Searching for the best lower bound from a fixed number of operators: one Cl–O σ bond and two lone pairs of methyl hypochlorite with its C–O bond stretched to 2.35 Å

Methyl hypochlorite (CH₃ClO, SMILES COCl), with its C–O bond stretched from 1.40 to 2.35 Å. Bond lengths in Å: O–Cl 1.71. We keep 6 electrons in 4 atom-centred combinations of RHF/cc-pVDZ orbitals, and freeze the other 28. They are 1 = s(Cl), 2 = sp(O→Cl), 3 = sp(Cl→O), 4 = p(Cl).

Let a_p and b_p remove an up and a down electron from orbital p, and E_pq = a_p†a_q + b_p†b_q. Then H = Σ h_pq E_pq + ½ Σ (pq|rs) (E_pq E_rs − δ_qr E_ps) is defined by these rounded integrals, with h_pq = h_qp and (pq|rs) = (qp|rs) = (rs|pq). Any others are set to zero. That can drop small repulsion integrals, apart from their mean field, which we add to h. With that and the rounding, this H is only a model of the active space. Energies are in millihartree.
h11 = −3285, h22 = −2340, h33 = −2897, h44 = −2718, h12 = −113, h13 = −245, h23 = −356
(11|11) = 607, (11|22) = 292, (11|33) = 520, (11|44) = 531, (22|22) = 903, (22|33) = 418, (22|44) = 310, (33|33) = 617, (33|44) = 496, (44|44) = 535
(12|12) = 4, (13|13) = 83, (14|14) = 112, (23|23) = 16, (34|34) = 38
(11|12) = 14, (11|13) = −32, (22|12) = −33, (22|13) = 68, (22|23) = 4, (33|12) = 6, (33|13) = 64, (33|23) = 31, (44|12) = 5, (44|13) = 19, (44|23) = 9
(12|13) = −10, (13|23) = 19, (14|34) = 23

E₀ is the lowest energy of this finite-basis H for 6 electrons with total spin 0. ⟨H⟩ is linear in the moments γ_pq = ⟨E_pq⟩ and Γ(pq|rs) = ⟨E_pq E_rs⟩ − δ_qr γ_ps, the spin-free one- and two-electron reduced density matrices (RDMs). As H is real, we can take the state to be real, with γ_pq = γ_qp and Γ(pq|rs) = Γ(rs|pq) = Γ(qp|sr). Minimizing ⟨H⟩ over all values of the moments that meet a chosen set of necessary conditions is a semidefinite program, and gives a lower bound (the variational 2-RDM method, or bootstrap).

Our operators are the excitations E_pq, the triplet excitations M_pq = √6 b_p†a_q, the singlet pairs S_pq = b_q a_p + b_p a_q, the triplet pairs T_pq = √6 a_q a_p, the hole pairs S† and T†, and c_p = √2 a_p and c†. The square roots only clear fractions. Averaging a state over all directions of its spin leaves γ and Γ unchanged, so we always do so, for trial states too. Then γ and Γ determine the averages of our operators' products. Normal ordering gives
⟨E_pq†E_rs⟩ = δ_pr γ_qs + Γ(qp|rs)
⟨M_pq†M_rs⟩ = 3δ_pr γ_qs − Γ(qp|rs) − 2Γ(qs|rp)
⟨S_pq†S_rs⟩ = Γ(pr|qs) + Γ(ps|qr)
⟨T_pq†T_rs⟩ = Γ(pr|qs) − Γ(ps|qr)
For holes, add 2δ_pq w_rs + 2δ_rs w_pq − δ_ps w_rq − δ_rq w_ps to each Γ(pq|rs), where w = δ − γ.

The N-representability conditions that we impose are:
- Sum rules, two for the number of electrons and one for the total spin: R = Σ γ_pp − 6, R_pq = Σ_r Γ(pq|rr) − 5γ_pq and V_pq = Σ_r Γ(pr|rq) + γ_pq are zero.
- Box bounds: 0 ≤ γ_pp ≤ 2, 0 ≤ Γ(pp|qq) ≤ 4, and any other γ is within ±1 and Γ within ±2.
- ⟨A†A⟩ ≥ 0 for each single operator A above.
- The square O†O has ⟨O†O⟩ ≥ 0 for every real combination O of the operators in a chosen basis, so that their moment matrix ⟨A†B⟩ is positive semidefinite. It has a block for each type of operator, and the constant 1 counts as type E. Complete blocks give the P (S, T), Q (S†, T†) and G (E, M) conditions. With only two holes, Q alone would already be exact.

This H is small enough to diagonalize, so we do that first. To make a trial state, we take the main kets of the exact lowest state, and optimize and round their amplitudes. This trial state, which we don't normalize, gives an upper bound. In its kets, pq creates the singlet pair a_p†b_q† + a_q†b_p†, and pp creates a_p†b_p†.
ψ = 100|11 23 44⟩ + 80|11 22 44⟩ + 70|11 33 44⟩ − 5|12 33 44⟩ − 5|22 33 44⟩ − 3|11 22 33⟩ − 3|13 22 44⟩
Its energy is U ≈ −11134.141, and its correlation energy, counted from the determinant of its most occupied natural orbitals, is 28. The orbitals hold 2.00, 1.05, 0.95 and 2.00 electrons. By the gap we mean U minus the lower bound, and by a gain or loss a rise or fall of the lower bound. We also solve with complete blocks beforehand, and use that bound and E₀ to judge our progress and decide when to stop.

We start with these operators in the basis:
Complete blocks: S, T
The bound is then −12109.

We may add 14 operators, and want the smallest gap. We first choose them greedily. At each step we look for single operators or small groups that would rule out the current minimizer, and shortlist them, mainly by cheap estimates that use ψ. We try each candidate by solving again, and keep the one that raises the bound most per operator. Those that we show or work through are picked afterwards: the winner, and a sample that favours large gains and violations. Choices are made before rounding, and ties or very near ties are broken arbitrarily. Gains, losses and computed bounds follow from the rounded gaps, so a very small gain or loss shows as zero. Moments, matrix entries, weights and other diagnostics are each rounded from unrounded values, so they can disagree in the last digits, or show as zero when small. Numbers are computed in floating point unless they are called proved. Proved bounds are rounded outwards, and the windows between them come from the printed numbers, as do percentages. By the minimizer we mean the optimal moments, taken near their analytic centre if they aren't unique.

In tables, O combines the new operators, and perhaps some already in the basis, so that its square has a negative average at the minimizer.

Steps 1 to 5, showing only what we keep:
step | gap | add | O | ⟨O†O⟩ | in ψ | gain
1 | 975 | T12†, T23† | T12† − T23† | −5.5 | 0 | 294
2 | 681 | M11, M31 | M11 + 0.8 M31 | −4.8 | 1.9 | 221
3 | 460 | M14, M24, M34, M41 | M14 − 0.8 M41 + 0.7 M24 + 0.5 M34 | −16 | 0.1 | 201
4 | 258.5 | M21 | M31 + 0.8 M21 | −2.1 | 0.37 | 78.3
5 | 180.2 | M12 | M12 − 0.7 M31 | −2.6 | 1.7 | 53.3

The dual solution is a certificate: it writes ⟨H⟩ as the bound plus nonnegative terms, such as weighted squares. A term's slack is its value in ψ, so the slacks add up to the gap and show where the bound, or ψ, falls short. In a tight certificate, an operator's square can therefore have a large weight only if the operator nearly annihilates ψ. A certificate's split into squares isn't unique, so squares that we quote in different places can come from different splits. If a square averages to −v at the minimizer, forcing it up to zero should raise the bound by about kv²/2, where k is its stiffness. A new operator often gains more than that, since it allows other squares too. One extra solve gives the stiffness of every square: 1/k = gᵀ(∇²Φ)⁻¹g, where g is the gradient of that average with respect to the independent moments, and Φ = −μ Σ log det is the interior-point solver's barrier, summed over the blocks and scalar inequalities, at the central path's point with μ = gap/200.

Step 6. The gap is 126.9. We try 22 candidates, and show 7.
The off-diagonal moments that lower the minimizer's energy most, relative to ψ, are Γ(13|22) = −0.91 (0.00 in ψ; coefficient 136 in ⟨H⟩, counting every term with this moment), Γ(13|13) = −0.54 (−0.03 in ψ; coefficient 83 in ⟨H⟩) and Γ(13|32) = −1.06 (−0.02 in ψ; coefficient 38 in ⟨H⟩).
add | lowest eigenvector of the enlarged matrix | eigenvalue −v | eigenvector's square in ψ | k | kv²/2 | gain
E13, E23, E31 | 0.8 E13 + 0.4 E23 + 0.4 E31 | −0.78 | 0.41 | 69 | 21 | 36.7
E14, E24, E34 | 0.7 E14 − 0.5 E24 − 0.4 E34 | −1.2 | 0.04 | 32 | 23 | 21.0
M13 | 0.7 M13 − 0.5 M31 + 0.4 M11 − 0.3 M21 + … | −1.6 | 0.17 | 23 | 29 | 30.3
M32 | 0.7 M12 − 0.7 M32 − 0.05 M31 − 0.05 M11 + … | −1.8 | 0.54 | 4.9 | 7.9 | 10.2
M42 | 0.7 M42 − 0.5 M34 − 0.4 M24 + 0.2 M14 + … | −2.7 | 0.18 | 4.5 | 16 | 16.3
M43 | 0.7 M43 − 0.5 M24 − 0.5 M34 − 0.2 M14 + … | −2.9 | 0.07 | 5.3 | 22 | 20.9
T13† | 0.7 T13† − 0.7 T23† + … | −1.8 | 0 | 32 | 52 | 28.3
We keep M13, which moves an electron from sp(Cl→O) to s(Cl) and flips its spin. Since M13 puts an electron into the nearly full s(Cl), it nearly annihilates ψ, and its square averages to only 0.010 there. The new certificate has M13 in the square of M13 − 0.4 M31 + 0.39 M11 − 0.33 M21 + …, with weight 27, and its cross terms with M13 supply 64 of the coefficient 83 of Γ(13|13) in ⟨H⟩.

Step 7. The gap is 96.6. We try 22 candidates, and show 9.
Slack in each block or other part of the certificate, leaving out any that rounds to zero: single operators 22, M 19, S 52, T 4.
Terms with most slack, taking at most one from each block: the square of S22 + 0.78 S33 − 0.48 S23 − 0.44 S12 + … with weight 25 has 38; the square of S22† with weight 35 has 22.
(a) The minimizer has Γ(24|34) = −1.02 (0.02 in ψ; coefficient 0 in ⟨H⟩) and Γ(34|34) = −0.76 (−0.02 in ψ; coefficient 38 in ⟨H⟩). For A = M43, B = M24 and C = M34,
⟨A†A⟩ = 3γ33 − 2Γ(33|44) − Γ(34|43) = 0.54
⟨A†B⟩ = −3Γ(24|34) = 3.07, ⟨B†B⟩ = 3γ44 − 2Γ(22|44) − Γ(24|42) = 2.18
⟨A†C⟩ = −3Γ(34|34) = 2.27, ⟨B†C⟩ = −2Γ(23|44) − Γ(24|43) = −2.41, ⟨C†C⟩ = 3γ44 − 2Γ(33|44) − Γ(34|43) = 2.67
So O = A − 0.8B − 0.7C has ⟨O†O⟩ = −7.5, against 0.18 in ψ.
Adding M43 would give the enlarged matrix the lowest eigenvalue −3.6, whose eigenvector's square has stiffness 7.0, which suggests a gain of 45. It gains 20.8.
(b) The minimizer has Γ(24|34) = −1.02 (0.02 in ψ; coefficient 0 in ⟨H⟩), Γ(34|34) = −0.76 (−0.02 in ψ; coefficient 38 in ⟨H⟩), γ33 = 1.11, γ44 = 1.82, Γ(24|42) = −0.73, Γ(24|43) = −1.00 and Γ(34|43) = −0.93. For O = E43 + 0.8 E24 + 0.7 E34,
⟨O†O⟩ = [γ33 + Γ(34|43)] + 0.64[γ44 + Γ(24|42)] + 0.49[γ44 + Γ(34|43)] + 1.6Γ(24|34) + 1.4Γ(34|34) + 1.12Γ(24|43) = 0.18 + 0.70 + 0.44 − 1.63 − 1.06 − 1.12 = −2.49, against 0.06 in ψ.
Adding E24, E34 and E43 would give eigenvalue −1.2 and stiffness 59, so we expect 42. They gain 12.8.
(c) The minimizer has Γ(33|33) = 0.40 and Γ(44|44) = 1.64. For O = S44† + 0.9 S33†,
⟨O†O⟩ = [4 − 4γ44 + 2Γ(44|44)] + 0.81[4 − 4γ33 + 2Γ(33|33)] + 3.6Γ(34|34) = 0.00 + 0.29 − 2.74 = −2.45, against 0.61 in ψ.
Adding S33† and S44† would give eigenvalue −1.3 and stiffness 57, so we expect 48. They gain 14.2.
Gains from other candidates: E13, E23 and E44 → 11.7; E34 and E43 → 6.1; M23 → 0.7; M42 → 16.0; S22† and S23† → 37.7; T13† → 15.3.
We keep M43, which moves an electron from sp(Cl→O) to p(Cl) and flips its spin. Since M43 puts an electron into the nearly full p(Cl), it nearly annihilates ψ, and its square averages to only 0.0017 there. The new certificate has M43 in the square of M14 + 0.38 M34 + 0.31 M24 − 0.1 M43 + …, with weight 70, and its cross terms with M43 supply 16 of the coefficient 38 of Γ(34|34) in ⟨H⟩.

Step 8. The gap is 75.8. We try 22 candidates, and show 9.
Off the diagonal, the energy is lowered most by Γ(13|33) = −0.19 (0.03 in ψ; coefficient 128 in ⟨H⟩), Γ(13|32) = −0.60 (−0.02 in ψ; coefficient 38 in ⟨H⟩), Γ(12|22) = 0.17 (0.02 in ψ; coefficient −66 in ⟨H⟩) and Γ(13|31) = −1.05 (−0.95 in ψ; coefficient 83 in ⟨H⟩).
The minimizer has Γ(14|42) = 0.47 (0.00 in ψ; coefficient 0 in ⟨H⟩), γ44 = 1.83 (2.00 in ψ), Γ(14|41) = −1.82 and Γ(24|42) = −0.87. For O = E14 − 0.4 E24,
⟨O†O⟩ = [γ44 + Γ(14|41)] + 0.16[γ44 + Γ(24|42)] − 0.8Γ(14|42) = 0.01 + 0.15 − 0.38 = −0.22, against 0.15 in ψ.
Adding E14 and E24 would give eigenvalue −0.18 and stiffness 500, so we expect 8.1. They gain 7.8.
Other candidates:
add | eigenvector | −v | in ψ | k | kv²/2 | gain
M23 | 0.6 M23 − 0.6 M13 + 0.4 M21 + 0.3 M31 + … | −0.37 | 0.36 | 50 | 3.4 | 4.8
M33 | 0.6 M12 − 0.5 M33 + 0.5 M21 + 0.4 M31 + … | −0.90 | 0.44 | 40 | 16 | 18.1
M44 | 0.7 M44 + 0.5 M12 + 0.4 M21 + 0.3 M31 + … | −0.70 | 0.021 | 70 | 17 | 12.0
S13†, S22† | 0.7 S13† + 0.7 S22† | −0.056 | 0.34 | 220 | 0.3 | 0.4
S14†, S24† | 0.9 S14† − 0.5 S24† | −0.078 | 0 | 360 | 1.1 | 1.9
S22†, S23† | 0.9 S22† + 0.4 S23† | −0.41 | 0.063 | 580 | 49 | 37.4
S24†, S34† | S34† + 0.3 S24† | −0.020 | 0 | 1900 | 0.4 | 0.7
T13† | 0.7 T13† − 0.7 T23† + 0.03 T12† | −0.76 | 0 | 120 | 35 | 13.5
We keep S22† and S23†. The operator S23† + 1.1 S22† puts an electron into the bonding combination of sp(Cl→O) and sp(O→Cl), φ3 + 1.1φ2 (where φ_p is orbital p), which already holds 1.96 electrons. So its square averages to only 0.067 in ψ, against 1.3 for S23† alone. The new certificate has S23† in the square of S22† + 0.5 S23†, with weight 133, and its cross terms with S23† supply −264 of the coefficient −712 of γ23 in ⟨H⟩.

With 14 operators added, the bound is −11172.5 and the gap is 38.4.

Later choices can make earlier ones redundant, so we next try swaps. We take out each of the added operators in turn, try up to 20 likely others in its place, and list the best of them. For up to seven rounds we make the best swap, unless it gains very little. After the first round, a table may show only the best swap and a random sample of the others.

Swap 1. The gap is 38.4.
Slack by part: M 15.5, S 14.6, S† 7.1, T 1.2.
Terms with most slack: the square of S22 − 0.97 S12 + 0.76 S13 − 0.29 S33 + … with weight 28 has 13; the square of S22† + 0.5 S23† with weight 133 has 7.
take out | gap without it | put in | gap then
M11 | 232.0 | M44 | 181.8
M12 | 94.6 | M23 | 62.3
M13 | 80.0 | S33† | 61.1
M14 | 251.2 | M33 | 241.2
M21 | 128.2 | M32 | 80.6
M24 | 45.7 | M33 | 31.0
M31 | 204.8 | M32 | 108.0
M34 | 63.0 | M33 | 39.2
M41 | 247.3 | S12† | 237.1
M43 | 58.9 | S33† | 47.1
S22† | 75.8 | M33 | 57.7
S23† | 75.8 | S33† | 57.2
T12† | 136.8 | M44 | 63.0
T23† | 136.8 | M44 | 63.0
Without M24, the minimizer has Γ(13|33) = −0.31 (0.03 in ψ; coefficient 128 in ⟨H⟩) and Γ(13|32) = −0.57 (−0.02 in ψ; coefficient 38 in ⟨H⟩). For A = M13, B = M12 and C = M33,
⟨A†A⟩ = 3γ33 − 2Γ(11|33) − Γ(13|31) = 0.01
⟨A†B⟩ = 3γ23 − 2Γ(11|23) − Γ(12|31) = −0.01, ⟨B†B⟩ = 3γ22 − 2Γ(11|22) − Γ(12|21) = 0.02
⟨A†C⟩ = −3Γ(13|33) = 0.92, ⟨B†C⟩ = −Γ(12|33) − 2Γ(13|32) = 0.87, ⟨C†C⟩ = 3γ33 − 3Γ(33|33) = 2.56
So O = A + 0.9B − 0.6C has ⟨O†O⟩ = −1.1, against 0.75 in ψ.
We swap M24 for M33.

Swap 2. The gap is 31.0.
take out | gap without it | put in | gap then
M11 | 238.3 | M22 | 91.6
M12 | 120.0 | M24 | 90.2
M13 | 83.7 | M32 | 40.4
M14 | 245.0 | M32 | 230.6
M21 | 136.6 | M32 | 90.3
M31 | 216.9 | M32 | 98.4
M33 | 45.7 | S33† | 31.5
M34 | 50.9 | M32 | 37.6
M41 | 238.9 | M32 | 229.3
M43 | 60.2 | M32 | 43.9
S22† | 100.2 | M24 | 57.7
S23† | 100.2 | M24 | 57.7
T12† | 128.3 | M22 | 51.2
T23† | 128.3 | M22 | 51.2
These swaps would gain very little, if anything, so we stop.

A greedy search favours the blocks that it has already opened. So for each block that lacks more than 4 operators at the start, we also try filling it first, and using the others only once it stops gaining. In both stages we undo any last steps that gain little per operator. These are the operators picked, with the gap after each:
Block E first: E13 and E44 → 787; E32 → 664; E11 → 556; E14, E34 and E41 → 332; E23 → 227.8; E22 → 167.2; E21 → 118.9; E31 → 90.6; E24 → 61.6; the constant → 40.5; E43 → 14.23.
Block M first: M11, M21 and M31 → 620; M12 → 452; M14, M34 and M41 → 277.3; M13 → 218.5; M44 → 176.3; M24 and M42 → 99.4; M22, M23 and M33 → 47.6.
Block S† first: S11†, S33† and S44† → 674; S13† → 529; S12† and S22† → 320; S23† → 217.8; S14† and S34† → 115.0; S24† → 84.4; T12† and T23† → 0.853; T13† → 0.010.
Block T† first: T12† and T23† → 681; T13† → 645; M11 and M13 → 449; M14, M24, M34 and M41 → 248.4; M31 → 198.4; M21 → 152.2; M12 → 81.3; M43 → 62.3; M22 → 50.9.
We also try a beam search, with a tighter shortlist. It extends each basis by only its most promising candidates, and keeps the best four such bases of each size, counting those with equal gaps as one. It picks these, with the gap after each: S11† and S44† → 859; S13† → 653; S33† → 529; T12† and T23† → 225.3; T13† → 186.9; S12†, S22† and S23† → 44.3; S14†, S24† and S34† → 0.010.

We can also work downwards, by completing blocks and then repeatedly dropping the new operators that the certificate needs least, until few enough are left:
blocks completed | new operators | gap with them all | left after pruning | gap
E | 17 | 5.54 | 1, E13, E14, E21, E22, E23, E24, E31, E32, E33, E34, E41, E42, E43 | 28.23
M | 16 | 5.48 | M12, M13, M14, M21, M22, M23, M24, M31, M32, M33, M34, M41, M42, M43 | 82.3
all | 57 | 0.010 | M13, M21, M22, M23, M31, M32, M33, S11†, S12†, S13†, S22†, S23†, S33†, S44† | 0.476

The best choice that we kept is S11†, S12†, S13†, S14†, S22†, S23†, S24†, S33†, S34†, S44†, T12†, T13† and T23†, with a gap of 0.010 against the greedy 38.4. It has 4 operators in common with the greedy choice.

Completing every block, which gives all of P, Q and G, would leave a gap of 0.010. Adding the T1 and T2 conditions as well, ⟨O†O + OO†⟩ ≥ 0 for every cubic O, would leave 0.010.

For a proof in whole numbers, we take the conditions that we chose, and leave out operators or split blocks wherever that loses little. We then search for whole numbers near their sum-of-squares certificate for 20⟨H⟩, by lattice reduction and simulated annealing. Each Gram matrix Z below is given by its lower triangle. It is positive semidefinite, since in Gaussian elimination every pivot is positive, and so Σ Z_AB ⟨A†B⟩ ≥ 0.

S13†: 14203
S11†: 300 10327
S12†: 2830 1430 9813
S23†: 1540 −100 1300 4782
S44†: 230 560 0 0 4576
S22†: 0 20 960 2970 0 4076
S33†: 1260 415 190 3240 190 80 3966
Pivots: 14203, 10321, 9067, 4501, 4541, 2153, 1.0

S14†: 15623
S34†: 1040 8122
S24†: 1340 3020 4562
Pivots: 15623, 8053, 3380

T23†: 6558
T13†: −180 5818
T12†: −720 10 5808
Pivots: 6558, 5813, 5729

Sum rules: 15461 R − 8211 R11 − 2480 R12 − 1320 R13 − 1570 R22 − 5680 R23 − 1410 R33 + 3208 R44 − 6373 V11 − 2680 V12 − 1160 V13 + 2448 V22 − 6040 V23 − 352 V33 − 7010 V44
Subtract the averages of all these from 20⟨H⟩. For example, these coefficients of 20⟨H⟩ split as follows:
γ23: −14240 = −36540 (S†) − 60 (T†) + 22360 (sum rules)
Γ(13|31): 1660 = 14203 (S†) − 5818 (T†) − 6725 (sum rules)
Γ(14|41): 2240 = 15623 (S†) − 13383 (sum rules)
Γ(23|44): 360 = 6040 (S†) − 5680 (sum rules)
Γ(34|43): 760 = 8122 (S†) − 7362 (sum rules)
The remainder is −222328 − 18γ11 − 160γ44, which by the box bounds is at least −222684.
So E₀ ≥ −222684/20. The computed bound was −11134.151, so this shorter proof gives up 0.049.

With the trial state, we have proved −11134.200 ≤ E₀ ≤ −11134.141, a window of 0.059, or 0.21% of ψ's correlation energy. Our earlier diagonalization gave E₀ ≈ −11134.151, so the lower bound is off by 0.049 and the upper by 0.010.